Two-dimensional He₂³⁺ at a bond length of 0.2, odd in z: a lower bound from the local energy, built term by term

An electron moves in the xz plane around two fixed nuclei on the z axis: A, of charge 2, at z = −0.1, and B, of charge 2, at z = 0.1. Its distances are a from A and b from B. E is the lowest level that is odd in z. In atomic units, without the constant Coulomb energy between A and B,
  H = −∇²/2 + V, with V = −2/a − 2/b.
A large variational calculation gives E ≈ −4.40931 (computed), and the continuum for this symmetry starts at 0. The task is to prove a lower bound without a basis set.

Use the elliptic coordinates λ = 5(a + b) and μ = 5(a − b), and let p = λ² − μ², so that λ ≥ 1, −1 ≤ μ ≤ 1 and V = −40λ/p. The lowest state is unique and has no nodes beyond those that its symmetry forces, so it is χ times a function of λ and μ that is even in μ, where χ = z. As ∇²χ = 0, ∇²(χf) = χΔf, where Δf = ∇²f + 2∇χ·∇f/χ. Then
  |∇λ|² = 100(λ² − 1)/p, |∇μ|² = 100(1 − μ²)/p, ∇λ·∇μ = 0, Δλ = 300λ/p − 200/(λp), Δμ = 200/(μp) − 300μ/p.

The local energy of φ = χ exp(−S) is
  W = Hφ/φ = V + ΔS/2 − |∇S|²/2.
For any state ψ of this form, integration by parts gives ⟨ψ|H − W|ψ⟩ = ∫|∇ψ − ψ∇φ/φ|²/2 ≥ 0, so E ≥ inf W (Barta's inequality). Here S must be finite inside the region. It may have cusps, but no kink across a line, which would add a delta function to W. W is concave in the coefficients of S, so optimizing them is a convex problem with one constraint for each configuration, and only a few constraints are active. Adding a multiple of f to S changes W at the rate Δf/2 − ∇S·∇f. It can raise the best bound by at most its coefficient times the sum of these rates, weighted by the active constraints' Lagrange multipliers. Limits are for ε → 0⁺. Where W diverges, the constraint is that its leading coefficient is not negative, and the rates are those of that coefficient. The rates use the printed coefficients. Multipliers and optimized values are only computed. The multipliers add up to 1, apart from those where W diverges, and negligible ones are left out. “Proved” means that W ≥ the bound, with its denominators cleared, was verified rigorously for all configurations by Bernstein subdivision. Proved bounds are rounded down, and the gaps and their percentages come from the bounds and E as printed.

Start with S = αλ, for which
  W = −100α/(λp) − 50α²(λ² − 1)/p + 10(15α − 4)λ/p.
With α = 0.8, E ≥ −32 is proved, which leaves a gap of 28 to the computed E.
At the optimum, the active constraints are:
  (1) λ = 1/ε + 1, μ = 0 (far away, in the midplane): W → −50α², multiplier 1
  (2) λ = 1 + ε, μ = 1 (at B): εW → 25α − 20, multiplier 3.2

Each new term comes from a scan of simple ones, with constants sized from the variational wave function. Every candidate in turn is added, with all the coefficients roughly optimized, and one is picked by how much of the gap it closes, with a penalty for a long Δf. The other candidates shown are sampled afterwards, favouring those that gain, but leaving out any that beat it or nearly tie. Pairs of the candidates shown are tried too, though some may be skipped. A pair is kept only if it looks clearly better than those tried that include the term picked and have no tiny coefficient. The search also tries dropping a term that it added earlier, or changing any constant in it. These tries are reported only when they are adopted.

Round 1. About 35 candidates are tried for a term βf, including these:
  f = 1/λ², Δf = −200/(λ⁴p).
  f = ln(2 + μ²), Δf = (200(3 − 4μ²)/(2 + μ²) + 400(μ⁴ − μ²)/(2 + μ²)²)/p.
  f = 1/λ, Δf = −100/(λp).
  f = μ⁴/λ², Δf = 200(10μ²/λ² − μ⁴/λ⁴ − 12μ⁴/λ²)/p.
With all the coefficients optimized again:
  f | rates at (1), (2) | weighted sum | best β | bound
  1/λ² | 0, −50 | −160 | −0.29 | −10.0
  ln(2 + μ²) | 0, −17 | −54 | −0.14 | −25.1
  1/λ | 0, −25 | −80 | −0.65 | −6.4
  μ⁴/λ² | 0, −150 | −480 | −0.023 | −23.8
Keep 1/λ, so that S = αλ + β/λ.
With β = −0.7 and α = 0.357, E ≥ −6.44 is proved, which leaves a gap of 2.0.
At the optimum, the active constraints are:
  (1) λ = 1/ε + 1, μ = 0 (far away, in the midplane): W → −50α², multiplier 0.66
  (2) λ = 1.44, μ = 1 (on the axis, 0.044 from B): multiplier 0.34
Constraint (2) lies on μ = 1, where
  W = 100β/λ³ + 100β/(λ³(λ² − 1)) − 50(2α + 3β)/(λ(λ² − 1)) + 10(15α − 4)λ/(λ² − 1) − 50(α − β/λ²)².

Round 2. About 35 candidates are tried for a term γf, including these:
  f = 1/(4 + μ) + 1/(4 − μ), Δf = 4800(21μ² − 16)/((λ² − μ²)(μ² − 16)³).
  f = λμ², Δf = 100(6λ − 2μ²/λ − 5λμ²)/p.
  f = ln(2 + λ), Δf = (−200/(λ(2 + λ)) + 300λ/(2 + λ) − 100(λ² − 1)/(2 + λ)²)/p.
  f = ln(2 − μ²), Δf = (200(4μ² − 3)/(2 − μ²) + 400(μ⁴ − μ²)/(2 − μ²)²)/p.
  f = μ⁴, Δf = 400(5μ² − 6μ⁴)/p.
  f = 1/(2 + μ) + 1/(2 − μ), Δf = 2400(5μ² − 4)/((λ² − μ²)(μ² − 4)³).
With all the coefficients optimized again:
  f | rates at (1), (2) | weighted sum | best γ | bound
  1/(4 + μ) + 1/(4 − μ) | 0, −3.3 | −1.1 | −0.42 | −5.94
  λμ² | 0, −67 | −23 | −0.012 | −6.12
  ln(2 + λ) | 0, 15 | 5.1 | 0.47 | −4.69
  ln(2 − μ²) | 0, 93 | 32 | 0.014 | −6.03
  μ⁴ | 0, −190 | −65 | −0.0061 | −6.06
  1/(2 + μ) + 1/(2 − μ) | 0, −41 | −14 | −0.033 | −6.00
Keep ln(2 + λ), so that S = αλ + β/λ + γ ln(2 + λ).
With γ = 0.47, β = −0.42 and α = 0.277, E ≥ −4.69 is proved, which leaves a gap of 0.28.
At the optimum, the active constraints are:
  (1) λ = 5.5, μ = 1 (on the axis, 0.45 from B): multiplier 0.92
  (2) λ = 1.34, μ = 1 (on the axis, 0.034 from B): multiplier 0.08

Round 3. About 30 candidates are tried for a term δf, including these:
  f = 1/(4 + μ) + 1/(4 − μ).
  f = μ²/(20 + λ), Δf = (200(3 − 4μ²)/(20 + λ) + 200μ²/(λ(20 + λ)²) − 300λμ²/(20 + λ)² + 200μ²(λ² − 1)/(20 + λ)³)/p.
  f = λμ².
  f = ln(100 + λ² − μ²), Δf = (400(λ² − μ² − λ⁴ + μ⁴)/(100 + λ² − μ²)² − 400(3 − 2λ² − 2μ²)/(100 + λ² − μ²))/p.
  f = μ²/λ, Δf = 300(2/λ − 3μ²/λ)/p.
  f = μ²/(5 + λ), Δf = (200(3 − 4μ²)/(5 + λ) + 200μ²/(λ(5 + λ)²) − 300λμ²/(5 + λ)² + 200μ²(λ² − 1)/(5 + λ)³)/p.
  f = ln(λ² + μ²), Δf = 400(1 + λ² + μ²)/(λ² + μ²)².
With all the coefficients optimized again:
  f | rates at (1), (2) | weighted sum | best δ | bound
  1/(4 + μ) + 1/(4 − μ) | −0.12, −4.5 | −0.47 | −0.32 | −4.554
  μ²/(20 + λ) | −0.12, −6.1 | −0.60 | −0.24 | −4.555
  λμ² | −27, −75 | −31 | −0.0019 | −4.634
  ln(100 + λ² − μ²) | −0.22, 4.7 | 0.17 | 1.1 | −4.517
  μ²/λ | 0.24, −100 | −7.8 | −0.014 | −4.583
  μ²/(5 + λ) | −0.17, −22 | −1.9 | −0.071 | −4.564
  ln(λ² + μ²) | −5.8, 35 | −2.5 | −0.018 | −4.638
Keep ln(100 + λ² − μ²), so that S = αλ + β/λ + γ ln(2 + λ) + δ ln(100 + λ² − μ²).
With δ = 1.13, γ = 1, β = −0.36 and α = 0.096, E ≥ −4.519 is proved, which leaves a gap of 0.11.
At the optimum, the active constraints are:
  (1) λ = 5.9, μ = 1 (on the axis, 0.49 from B): multiplier 0.85
  (2) λ = 1.35, μ = 0.8 (0.055 from B): multiplier 0.09
  (3) λ = 3.5, μ = 1 (on the axis, 0.25 from B): multiplier 0.06

Round 4. Try other constants in the term ln(2 + λ), written as ln(k + λ):
  k = 0.3: −4.503
  k = 1: −4.483
  k = 5: −4.680
  k = 10: −4.813
Keep k = 1, so that S = αλ + β/λ + γ ln(1 + λ) + δ ln(100 + λ² − μ²).
With δ = 1.1, γ = 0.7, β = −0.283 and α = 0.1286, E ≥ −4.485 is proved, which leaves a gap of 0.076.
At the optimum, the active constraints are:
  (1) λ = 7.8, μ = 1 (on the axis, 0.68 from B): multiplier 0.64
  (2) λ = 2.7, μ = 1 (on the axis, 0.17 from B): multiplier 0.34
  (3) λ = 1.12, μ = 0.9 (0.022 from B): multiplier 0.02

Round 5. About 30 candidates are tried for a term ηf, including these:
  f = μ⁴/λ².
  f = ln(2 − μ²).
  f = 1/λ².
  f = μ², Δf = 200(3 − 4μ²)/p.
  f = λμ².
  f = μ⁴.
With all the coefficients optimized again:
  f | rates at (1), (2), (3) | weighted sum | best η | bound
  μ⁴/λ² | 0.080, −0.47, −13 | −0.37 | no gain (meaning under about 1% of what is left to gain)
  ln(2 − μ²) | 1.7, 16, −4.8 | 6.4 | 0.0035 | −4.472
  1/λ² | 0.13, 3.9, −85 | −0.29 | no gain
  μ² | −1.7, −16, −52 | −7.6 | −0.0040 | −4.465
  λμ² | −26, −26, 52 | −24 | −0.00067 | −4.469
  μ⁴ | −3.3, −32, 53 | −12 | −0.0012 | −4.475
Keep μ², so that S = αλ + β/λ + γ ln(1 + λ) + δ ln(100 + λ² − μ²) + ημ².
With η = −0.004, δ = 0.72, γ = 0.58, β = −0.31 and α = 0.1784, E ≥ −4.468 is proved, which leaves a gap of 0.059.
At the optimum, the active constraints are:
  (1) λ = 6.9, μ = 1 (on the axis, 0.59 from B): multiplier 0.66
  (2) λ = 3.2, μ = 1 (on the axis, 0.22 from B): multiplier 0.27
  (3) λ = 1.3, μ = 0.76 (0.054 from B): multiplier 0.07

Round 6. Try other constants in the term ln(1 + λ), written as ln(k + λ):
  k = 0.2: −4.439
  k = 0.5: −4.447
  k = 3: −4.576
  k = 5: −4.609
Keep k = 0.2, so that S = αλ + β/λ + γ ln(0.2 + λ) + δ ln(100 + λ² − μ²) + ημ².
With η = −0.007, δ = 0.41, γ = 0.37, β = −0.238 and α = 0.2322, E ≥ −4.44 is proved, which leaves a gap of 0.031.
At the optimum, the active constraints are:
  (1) λ = 7.1, μ = 1 (on the axis, 0.61 from B): multiplier 0.63
  (2) λ = 3.2, μ = 1 (on the axis, 0.22 from B): multiplier 0.32
  (3) λ = 1.2, μ = 0.73 (0.047 from B): multiplier 0.05

Round 7. About 25 candidates are tried for a term ζf, including these:
  f = ln(1.1 − μ²), Δf = (200(4μ² − 3)/(1.1 − μ²) + 400(μ⁴ − μ²)/(1.1 − μ²)²)/p.
  f = ln(2 + μ²).
  f = λμ².
  f = 1/λ².
  f = 1/(1.3 + μ) + 1/(1.3 − μ), Δf = 15600000(192μ² − 169)/((100μ² − 169)³(λ² − μ²)).
  f = μ²/λ.
The rates are left out, because not all their weighted sums are reliable.
With all the coefficients optimized again:
  f | best ζ | bound
  ln(1.1 − μ²) | no gain
  ln(2 + μ²) | no gain
  λμ² | −0.00019 | −4.4369
  1/λ² | 0.064 | −4.4172
  1/(1.3 + μ) + 1/(1.3 − μ) | no gain
  μ²/λ | 0.00045 | −4.4380
Keep 1/λ², so that S = αλ + β/λ + γ ln(0.2 + λ) + δ ln(100 + λ² − μ²) + ημ² + ζ/λ².
With ζ = 0.063, η = −0.011, δ = 0, γ = 0.176, β = −0.4622 and α = 0.2952, E ≥ −4.4176 is proved, which leaves a gap of 0.0083.
At the optimum, the active constraints are:
  (1) λ = 6.1, μ = 0.93 (0.52 from B): multiplier 0.844
  (2) λ = 1.8, μ = 0.85 (0.095 from B): multiplier 0.15
  (3) λ = 1, μ = 0.84 (between A and B, 0.016 from B): multiplier 0.006
Constraint (3) lies on λ = 1, where
  W = 100η + 5(30α − 30β + 25γ − 60ζ + 120η − 24)/(3(1 − μ²)) − 300ημ²/(1 − μ²) − 100δ/((1 − μ²)(101 − μ²)) + 300δμ²/((1 − μ²)(101 − μ²)) − 100δ/(101 − μ²) − 200δμ²/(101 − μ²)² − 50(2ημ − 2δμ/(101 − μ²))².

Round 8. The term ln(100 + λ² − μ²) now adds little, as the others alone can reach −4.4173.
Drop it, so that S = αλ + β/λ + γ ln(0.2 + λ) + ημ² + ζ/λ².
With ζ = 0.064, η = −0.011, γ = 0.175, β = −0.465 and α = 0.29531, E ≥ −4.4175 is proved, which leaves a gap of 0.0082.
At the optimum, the active constraints are:
  (1) λ = 6.1, μ = 0.87 (0.52 from B): multiplier 0.845
  (2) λ = 1.8, μ = 0.87 (0.093 from B): multiplier 0.15
  (3) λ = 1, μ = 0.87 (between A and B, 0.013 from B): multiplier 0.005

Round 9. About 25 candidates are tried for a term δf, including these:
  f = μ²/(20 + λ).
  f = ln(20 + λ² − μ²), Δf = (400(λ² − μ² − λ⁴ + μ⁴)/(20 + λ² − μ²)² − 400(3 − 2λ² − 2μ²)/(20 + λ² − μ²))/p.
  f = ln(2 − μ²).
  f = λμ².
With all the coefficients optimized again:
  f | rates at (1), (2), (3) | weighted sum | best δ | bound
  μ²/(20 + λ) | 0.012, −0.095, −0.74 | −0.0078 | no gain
  ln(20 + λ² − μ²) | −2.4, 9.4, 20 | −0.52 | −0.011 | −4.4148
  ln(2 − μ²) | −0.61, −9.0, −92 | −2.3 | −0.000062 | −4.4171
  λμ² | −6.9, 30, 150 | −0.58 | no gain
Keep ln(20 + λ² − μ²), so that S = αλ + β/λ + γ ln(0.2 + λ) + ημ² + ζ/λ² + δ ln(20 + λ² − μ²).
With δ = −0.011, ζ = 0.058, η = −0.0113, γ = 0.182, β = −0.44693 and α = 0.29701, E ≥ −4.415 is proved, which leaves a gap of 0.0057.

In all, S = 0.29701λ − 0.44693/λ + 0.182 ln(0.2 + λ) − 0.0113μ² + 0.058/λ² − 0.011 ln(20 + λ² − μ²)
gives E ≥ −4.415. The gap is 0.021% of the first one, and 0.13% of the binding energy. Optimized, all the terms give −4.4148, and leaving out one that was added earlier would give:
  without 1/λ: −4.548
  without ln(0.2 + λ): −4.528
  without μ²: −4.538
  without 1/λ²: −4.457